One- and two-photon Jaynes–Cummings model with a Stark term and a Kerr term: lowest level of a sector

A doublet (σz = ±1, σ₊ = σ₋† = |↑⟩⟨↓|) couples to an untruncated oscillator a. In units of a's quantum,
H = a†a + σz + 0.1σz a†a + 0.02a†²a² + 0.4(a²σ₊ + a†²σ₋) + 0.8(aσ₊ + a†σ₋).
Enclose the lowest energy E among the states that H connects to |1,↓⟩ (one quantum).

Bounds are rounded outwards (lower ones down, upper ones up). Gaps, misses and percentage errors come from the printed numbers.

a²σ₊ annihilates |1,↓⟩, and aσ₊ and a†²σ₋ alternately generate |1,↓⟩, |0,↑⟩, |2,↓⟩, |1,↑⟩, |3,↓⟩, …. In this chain d(n) = ⟨n|H|n⟩ and β(n) = ⟨n−1|H|n⟩², counting sites from 0.
|j+1,↓⟩: d(2j) = (j+1) − 1 − 0.1(j+1) + 0.02j(j+1) = 0.02j² + 0.92j − 0.1, β(2j) = 0.16j(j+1).
|j,↑⟩: d(2j+1) = j + 1 + 0.1j + 0.02j(j−1) = 0.02j² + 1.08j + 1, β(2j+1) = 0.64(j+1).
Thus d = −0.1, 1, 0.84, 2.1, 1.82, 3.24, 2.84, 4.42, … and β = 0, 0.64, 0.32, 1.28, 0.96, 1.92, 1.92, 2.56, ….

For any weight q > 0, a link can lower the energy by at most qψ(n)² + (β/q)ψ(n−1)², by a completed square. So H ≥ diag R, with R(n) = d(n) − q(n) − β(n+1)/q(n+1) and q(0) = 0. The weights q(2j) = 0.4(j+1) and q(2j+1) = 0.8(j+1) give, for n ≥ 1,
R(2j) = 0.02j² + 0.92j − 0.1 − 0.4(j+1) − 0.8 = 0.02j² + 0.52j − 1.3,
R(2j+1) = 0.02j² + 1.08j + 1 − 0.8(j+1) − 0.4(j+1) = 0.02j² − 0.12j − 0.2.
So R = −0.9, −0.2, −0.76, −0.3, −0.18, … and E ≥ R(0) = −0.9.

Now keep sites 0 to 6 exact. For the tail, q(2j) = 0.5(j+1) and q(2j+1) = 0.8(j+1) give, for n ≥ 1,
R(2j) = 0.02j² + 0.92j − 0.1 − 0.5(j+1) − 0.8 = 0.02j² + 0.42j − 1.4,
R(2j+1) = 0.02j² + 1.08j + 1 − 0.8(j+1) − 0.32(j+1) = 0.02j² − 0.04j − 0.12.
Beyond site 6, R(n) ≥ R(7) = −0.06 ≥ x = −0.615, so there the pivots of H − x, eliminated inwards by p(n) = d(n) − x − β(n+1)/p(n+1), are at least q(n). From q(7) = 3.2, rounding down:
p(6): 3.455 − 2.56/3.2 → 2.655
p(5): 3.855 − 1.92/2.655 → 3.131
p(4): 2.435 − 1.92/3.131 → 1.821
p(3): 2.715 − 0.96/1.821 → 2.187
p(2): 1.455 − 1.28/2.187 → 0.869
p(1): 1.615 − 0.32/0.869 → 1.246
p(0): 0.515 − 0.64/1.246 → 0.001
All are positive, so E ≥ −0.615. The state ψ = (20, −13, 8, −4, 2, −1) has Σψ² = 654 and Σdψ² = −40 + 169 + 53.76 + 33.6 + 7.28 + 3.24 = 226.88, and the links subtract 2(260√0.64 + 104√0.32 + 32√1.28 + 8√0.96 + 2√1.92) ≥ 627.28, so ⟨H⟩ ≤ (226.88 − 627.28)/654 ≤ −0.612.

The coupling lowers the level by S = d(0) − E ≈ 0.514. Each row is a separate certificate, whose pivots keep more digits than the worked ones.
last site kept | lower (pivots) | upper (chain cut there) | gap/S | time
1 | −0.96 (tail) | −0.52 | 0.86 | 20 ms
2 | −0.645 | −0.574 | 0.14 | 4 ms
4 | −0.6157 | −0.6104 | 0.010 | 4 ms
6 | −0.61389 | −0.61363 | 5.1e-4 | 4 ms
9 | −0.6138048 | −0.6138028 | 3.9e-6 | 4 ms
11 | −0.613803870 | −0.613803827 | 8.4e-8 | 4 ms
(tail): set by the least R further out.

The bound −0.9 misses by 56% of S, of which 75% is ⟨R⟩ − R(0) and 25% the dropped squares. Uncertified, ⟨a†a⟩ ≈ 0.875 and ⟨σz⟩ ≈ −0.440.

Second-order perturbation theory about site 0 gives −0.1 − 0.64/1.1 ≈ −0.682, which is too low by 13% of S. Fourth order adds (0.64/1.1²)(0.64/1.1 − 0.32/0.94) ≈ 0.128, and the sum, −0.554, is too high by 12% of S.

With the couplings scaled by λ, new round weights, and the miss and S taken from each row's upper bound:
λ | bound from the least R | E | its miss/S
0.25 | −0.14000 | [−0.13589, −0.13588] | 11%
0.5 | −0.2600 | [−0.2388, −0.2387] | 15%
1.5 | −2.160 | [−1.278, −1.277] | 75%
2 | −3.98 | [−2.65, −2.64] | 53%
3 | −10.39 | [−8.72, −8.71] | 20%